Certified correlations of a spin-½ Heisenberg strip with five sites, two triangles and one pendant spin per cell

Each cell n ∈ ℤ has spins aₙ, bₙ, cₙ, dₙ and fₙ of length ½ (ħ = 1), and

H = Σₙ [aₙ·bₙ + aₙ·cₙ + aₙ·dₙ + bₙ·cₙ + cₙ·dₙ + cₙ·fₙ + dₙ·aₙ₊₁].

Bound the mean of O = aₙ·dₙ, averaged over n, in every ground state, and then other correlations.

Bounds, including those on probabilities, are rounded outwards (lower ones down, upper ones up). Widths and probabilities come from the printed bounds.

The spectrum of O runs from −0.75 to 0.25. A matrix-product state of bond dimension χ = 48 has energy at most U = −2.1779 per cell. A ground state of H is a trial state for H + tΣₙO, so if that operator's energy is at least L(t), then t⟨O⟩ ≥ L(t) − U.

For t = 2, that operator is the sum of the translates of

K = a₁·b₁ + a₁·c₁ + 3 a₁·d₁ + b₁·c₁ + c₁·d₁ + c₁·f₁ + d₁·a₂.

The sectors of K begin at −3.514 for total spin 0, −3.356 for 1, −1.827 for 2 and 2.25 for 3. So ⟨O⟩ ≥ (−3.514 + 2.1779)/2 ≥ −0.669.

For t = −1, take

K = a₂·b₂ + a₂·c₂ + b₂·c₂ + c₂·d₂ + c₂·f₂ + d₁·a₂.

The cluster also holds f₁, which this operator leaves free but the sectors count. The sectors of K begin at −2.129 for total spin ½, −2.129 for 3/2, −1.054 for 5/2 and 1.5 for 7/2. So ⟨O⟩ ≤ (−2.129 + 2.1779)/(−1) ≤ −0.048.

Averaged over translations, any state's density matrix on the consecutive sites d₁, f₁, a₂, b₂, c₂, d₂, f₂, a₃, b₃, c₃, d₃ (written d₁…d₃) has equal marginals on its first and last six spins. Minimizing the energy over all such matrices, at round values of t picked with hindsight from the optimization below, gives:

t | L(t) | ⟨O⟩
−0.5 | −2.062 | ≤ −0.231
−0.2 | −2.1292 | ≤ −0.243
−0.1 | −2.1594 | ≤ −0.185
0.1 | −2.2307 | ≥ −0.528
0.2 | −2.2718 | ≥ −0.470
0.5 | −2.415 | ≥ −0.475

With t optimized for each side, and shown rounded, the interval closes as follows. Each row rests on separate certificates, which are not printed. Widths are fractions of the operator's spectral range.

best cluster tried of each length, by L(0) | L(0) | best t (lower, upper) | ⟨O⟩ | width | time
a₁…a₂ | −2.495 | 2.29, −1.98 | −0.667 to 0.133 | 80% | 0.07 s
d₁…f₂ | −2.286 | 1.04, −0.736 | −0.604 to −0.133 | 47% | 0.08 s
d₁…a₃ | −2.247 | 0.7683, −0.62 | −0.571 to −0.150 | 42% | 0.1 s
a₁…d₂ | −2.218 | 0.55, −0.4398 | −0.544 to −0.218 | 33% | 0.3 s
b₁…a₃ | −2.212 | 0.507, −0.40 | −0.536 to −0.226 | 31% | 0.7 s
d₁…d₃ | −2.194 | 0.3011, −0.283 | −0.461 to −0.250 | 21% | 4 s

Without any U, d₁…d₃ allows −0.75 to 0.25; with U = −1.24999 (χ = 1), −0.75 to 0.25; with U = −1.93 (χ = 2), −0.718 to 0.077; with U = −2.161 (χ = 4), −0.507 to −0.201.

The same method bounds other means. The last two columns, from the density matrix that gives L(0) and from the trial state, are uncertified.

operator | spectral range | proved on d₁…d₃ | width | at L(0) | trial state
aₙ·bₙ | 1 | −0.521 to −0.307 | 21% | −0.421 | −0.437
aₙ·cₙ | 1 | 0.035 to 0.184 | 15% | 0.120 | 0.116
aₙ·dₙ | 1 | −0.461 to −0.250 | 21% | −0.357 | −0.343
bₙ·cₙ | 1 | −0.429 to −0.204 | 23% | −0.319 | −0.302
cₙ·dₙ | 1 | −0.374 to −0.176 | 20% | −0.275 | −0.280
cₙ·fₙ | 1 | −0.640 to −0.456 | 18% | −0.557 | −0.565
dₙ·aₙ₊₁ | 1 | −0.488 to −0.275 | 21% | −0.384 | −0.367
dₙ·fₙ | 1 | 0.121 to 0.220 | 9.9% | 0.179 | 0.183
fₙ·aₙ₊₁ | 1 | −0.231 to −0.057 | 17% | −0.143 | −0.144

These averages over n have consequences. The spins aₙ and bₙ are entangled for at least some n, as −0.307 < −0.25, the limit for separable states, and form a singlet with mean probability 55.7 to 77.1%. The term aₙ·cₙ has a positive mean energy, at least 0.035. The spins cₙ and fₙ are entangled for at least some n, as −0.456 < −0.25, and form a singlet with mean probability 70.6 to 89.0%. The spins dₙ and aₙ₊₁ are entangled for at least some n, as −0.275 < −0.25, and form a singlet with mean probability 52.5 to 73.8%.